How much frustration a ferromagnet on a modulated face-centred cubic lattice survives, J = (−1, −0.5, J₃)

Spins 1/2 sit on an infinite face-centred cubic lattice with a periodic pattern of couplings. Its 3D cell has two sites (A1, A2), and A2(0,1,0) is A2 shifted by (0,1,0) cells. Each cell's twelve bonds form three symmetry classes:
class 1, J₁ = −1: A1–A2, A1–A2(0,1,0), A1–A2(−1,1,0) (making sheets)
class 2, J₂ = −0.5: A1–A2(0,0,1), A1–A2(1,0,1), A1–A2(0,1,1) (making sheets)
class 3, J₃ > 0: A1–A1(1,0,0), A1–A1(0,1,0), A1–A1(1,−1,0), A2–A2(1,0,0), A2–A2(0,1,0), A2–A2(1,−1,0) (making sheets)
H = Σ J Sᵢ·Sⱼ counts each bond once, with ħ = 1. Bound J₃*, the largest J₃ at which the fully polarized state is a ground state.

Bounds are rounded outwards (lower ones down, upper ones up), and a tiny safety margin can shift even round values. Gaps come from the printed bounds.

Let p₁, p₂, p₃ average the singlet projector Π = 1/4 − S·S by class. A cell's energy exceeds the polarized state's by 3p₁ + 1.5 p₂ − 6J₃p₃. Three spins obey aΠ₁₂ + bΠ₂₃ ≥ Π₁₃/(1/a + 1/b) for a, b > 0, like conductances in series. The path A1–A2(0,1,0)–A1(1,0,0) spans a class-3 bond. Sharing each ferromagnetic coupling among that path's symmetry copies gives 1/4 to each of its two class-1 bonds. So J₃* ≥ 1/(2 × 4) = 1/8.

To test magnons of long wavelength, tilt the spins by small angles proportional to u = 0, −2 on A1, A2, growing by 0, 3 and 1 per cell along the axes. A bond's Π is then proportional to (Δu)², and by class Σ(Δu)² is 2 × 1² + 2² = 6, 2 × 1² + 2² = 6 and 4 × 3² = 36. So J₃* ≤ (6 + 0.5 × 6)/36 = 1/4 = 0.25.

A search for compact bound states of two, three or four magnons found none that beats one magnon.

Spread the coefficients of 3p₁ + 1.5 p₂ − 6J₃p₃ over a cluster to make an operator W, perhaps with added terms whose weights cancel over equivalent places. If W ≥ 0, then summing its symmetry copies shows that no state lies below the polarized one, so J₃* ≥ J₃. Here is one of 12 clusters tried with tuned weights, the best trade-off of bound and simplicity in its size range:
I, a triangle with three of its 22 neighbours: A1, A2, A1(0,−1,0), A1(1,−1,0), A1(−1,0,0), A2(0,0,1)
The table has the best J₃ at which a search by Newton's method certified each, to 0.001, with the number of free weights in brackets.
cluster | sites | equal weights | tuned weights | added pair terms | added four-site terms | gap relative to 0.250 | seconds
I | 6 | 0.138 | 0.249 (4) | none free | 0.249 (6) | 0.40% | 0.1

At J₃ = 0.24, number the sites of I from 1 to 6 and share out these weights evenly:
Π, class 1, total 3: 2 over 1–2, 2–3; 1 over 2–4
Π, class 2, total 1.5: 1 over 1–6, 3–6; 0.5 over 5–6
Π, class 3, total −1.44: −0.5 over 1–3; −0.64 over 1–4, 3–4; −0.3 over 1–5, 3–5
Interval Cholesky factorization proves W ≥ 0.013 outside the polarized multiplet, where it vanishes, so J₃* ≥ 0.24. The table's 0.249 comes from a separate certificate at that J₃, with the weights tuned to seven decimals.

The best lower bound is the table's entry for I with tuned weights, whose certificate isn't printed. So 0.249 ≤ J₃* ≤ 0.250. The two sides are only 0.001 apart.